Pairing of 25 active neutrons in the orbits above ¹³²Sn: quasi-spin bounds

Above a frozen core, the model keeps five levels (f7/2, p3/2, p1/2, h9/2, f5/2) at ε = 0, 0.9, 1.4, 1.6, 2 MeV, with room for 4, 2, 1, 5, 3 time-reversed pairs. Of the 25 neutrons, one in f5/2 stays unpaired (seniority 1), and its fixed energy 2 is left out. With p_j pairs in level j, and S₊ = Σ S_j₊ creating a pair in any state,
H = 1.8 p₂ + 2.8 p₃ + 3.2 p₄ + 4 p₅ − G S₊S₋, G = 0.25 MeV.
Bound the lowest energy E in this sector.

Bounds are rounded outwards (lower ones down, upper ones up), and the terms that go into them to the safe side. Gaps come from the printed numbers, unless stated otherwise.

Blocking leaves Ω = 4, 2, 1, 5, 2 places for 12 pairs. The levels are quasi-spins 2, 1, 1/2, 5/2, 1, with S_j₊S_j₋ = p_j(Ω_j − p_j + 1). The Fermi sea p = (4, 2, 1, 5, 0) gives E ≤ 22.4 − 0.25·(4·1 + 2·1 + 1·1 + 5·1) = 19.4. The total quasi-spin is ≤ 7, so its Casimir gives S₊S₋ ≤ 12·3 = 36 and E ≥ 22.4 − 0.25·36 = 13.4. The state φ that attains 36 fills each level to 6/7, and has energy (6/7)·30.4 − 9 ≤ 17.06.

Schur complement. The state φ draws 12 of 14 places without replacement, so its energy variance is (12·2/13)·[97.52/14 − (30.4/14)²] ≤ 4.155. Orthogonal to φ the quasi-spin is ≤ 6, so S₊S₋ ≤ 11·2 and H ≥ 22.4 − 0.25·22 = 16.9. With φ's energy rounded down, the lower root of (17.057 − E)(16.9 − E) = 4.155 gives E ≥ 14.93.

Cauchy–Schwarz. Here the hole ordering S₊S₋ = S₋S₊ + 10 does better. With weights w = 0.162, 0.114, 0.074, 0.42, 0.23 of sum 1, S₋S₊ ≤ Σ S_j₋S_j₊/w_j, so H ≥ Σ f_j(p_j) − 2.5 with convex f_j:
f₁ = −(0.25/0.162)(p + 1)(4 − p), increments −3.09, 0, 3.09, 6.17
f₂ = 1.8 p − (0.25/0.114)(p + 1)(2 − p), increments 1.80, 6.19
f₃ = 2.8 p − (0.25/0.074)(p + 1)(1 − p), increments 6.18
f₄ = 3.2 p − (0.25/0.42)(p + 1)(5 − p), increments 1.41, 2.60, 3.80, 4.99, 6.18
f₅ = 4 p − (0.25/0.23)(p + 1)(2 − p), increments 4.00, 6.17
The 12 smallest increments end at 6.18 (next: 6.18) and give p = (4, 1, 0, 5, 2), so E ≥ 0 − 2.586 − 3.379 + 16 + 8 − 2.5 ≥ 15.53.

Two-level pieces. Write H as a sum of four pieces, each with one step of the spectrum and a share of G, so that E is at least the sum of their minima. With q pairs above level k, a piece is tridiagonal in q, for two quasi-spins that Perron–Frobenius makes maximal.
k | piece | quasi-spins | q | lowest ≥
1 | 1.8 q − 0.075 S₊S₋ | 2, 5 | 8 to 10 | 12.116
2 | 1 q − 0.0675 S₊S₋ | 3, 4 | 6 to 8 | 4.056
3 | 0.4 q − 0.03 S₊S₋ | 7/2, 7/2 | 5 to 7 | 1.166
4 | 0.8 q − 0.0775 S₊S₋ | 6, 1 | 0 to 2 | −1.624
Piece 1 has diagonal (12.3, 14.4, 16.8) and off-diagonal −0.075·(√72, √60). Shifted by −12.116, its pivots are 0.184, 0.0829, 0.61 > 0.
Piece 2 has diagonal (4.38, 5.38, 6.65) and off-diagonal −0.0675·(√84, √80). Shifted by −4.056, its pivots are 0.324, 0.143, 0.041 > 0.
Piece 3 has diagonal (1.34, 1.68, 2.14) and off-diagonal −0.03·(√84, √84). Shifted by −1.166, its pivots are 0.174, 0.0795, 0.023 > 0.
Summing all four, E ≥ 15.714.

Barta. No off-diagonal element of H is positive, so E is at least the least local energy Hψ/ψ of any ψ > 0. With the amplitude Π x_j^p_j on each placement of the 12 pairs, Hψ/ψ = Σ 2ε_j p_j − G[12 + (Σ p_j/x_j)(Σ (Ω_j − p_j) x_j)]. For x = 1, 0.7085, 0.5473, 0.4819, 0.3523, the five lowest of the 14 fillings p and the highest are
(4, 2, 1, 3, 2): 24 − 0.25·(12 + 20.5524·0.9638) ≥ 16.047
(4, 2, 0, 4, 2): 24.4 − 0.25·(12 + 20.8004·1.0292) ≥ 16.048
(4, 2, 1, 5, 0): 22.4 − 0.25·(12 + 19.0257·0.7046) ≥ 16.048
(2, 2, 1, 5, 2): 30.4 − 0.25·(12 + 22.7026·2) ≥ 16.048
(4, 0, 1, 5, 2): 26.8 − 0.25·(12 + 21.8798·1.417) ≥ 16.049
(3, 2, 1, 5, 1): 26.4 − 0.25·(12 + 20.8642·1.3523) ≥ 16.346
So E ≥ 16.047.

The projected BCS state (S₁₊ + 0.7 S₂₊ + 0.53 S₃₊ + 0.47 S₄₊ + 0.35 S₅₊)¹²|blocked⟩/12! has a squared norm of about 0.000612, the t¹² coefficient of (1 + t)⁴ (1 + 0.49 t)² (1 + 0.2809 t) (1 + 0.2209 t)⁵ (1 + 0.1225 t)². It has ⟨p⟩ ≈ 3.83, 1.83, 0.854, 4.09, 1.40 and, from unrounded values, Σ 2ε_j⟨p_j⟩ ≤ 24.36966 and ⟨S₊S₋⟩ ≥ 33.08187, so E ≤ 24.36966 − 0.25·33.08187 ≤ 16.0992. Barta's least and greatest local energies Hψ/ψ for a converged ψ > 0 (14 components, 20 ms) give 16.0987 ≤ E ≤ 16.0988, with ⟨p⟩ ≈ 3.83, 1.83, 0.857, 4.09, 1.39. That upper bound is a gain of 3.3012 MeV on the sea, of which this projected state misses 0.012%.

The column G = 0.25 gives the gap from each lower bound above to 16.0988, as a share of that gain. The other two use their own gains, and retuned, unrounded bounds.
method | G = 0.0625 | G = 0.25 | G = 1 | time
Casimir | 940% | 82% | 16% | <1 ms
Schur | 1080% | 35% | 0.51% | <1 ms
Cauchy–Schwarz | 11% | 17% | 9.8% | 30 ms
two-level pieces | 152% | 12% | 0.61% | 50 ms
Barta | 46% | 1.6% | 0.10% | 20 ms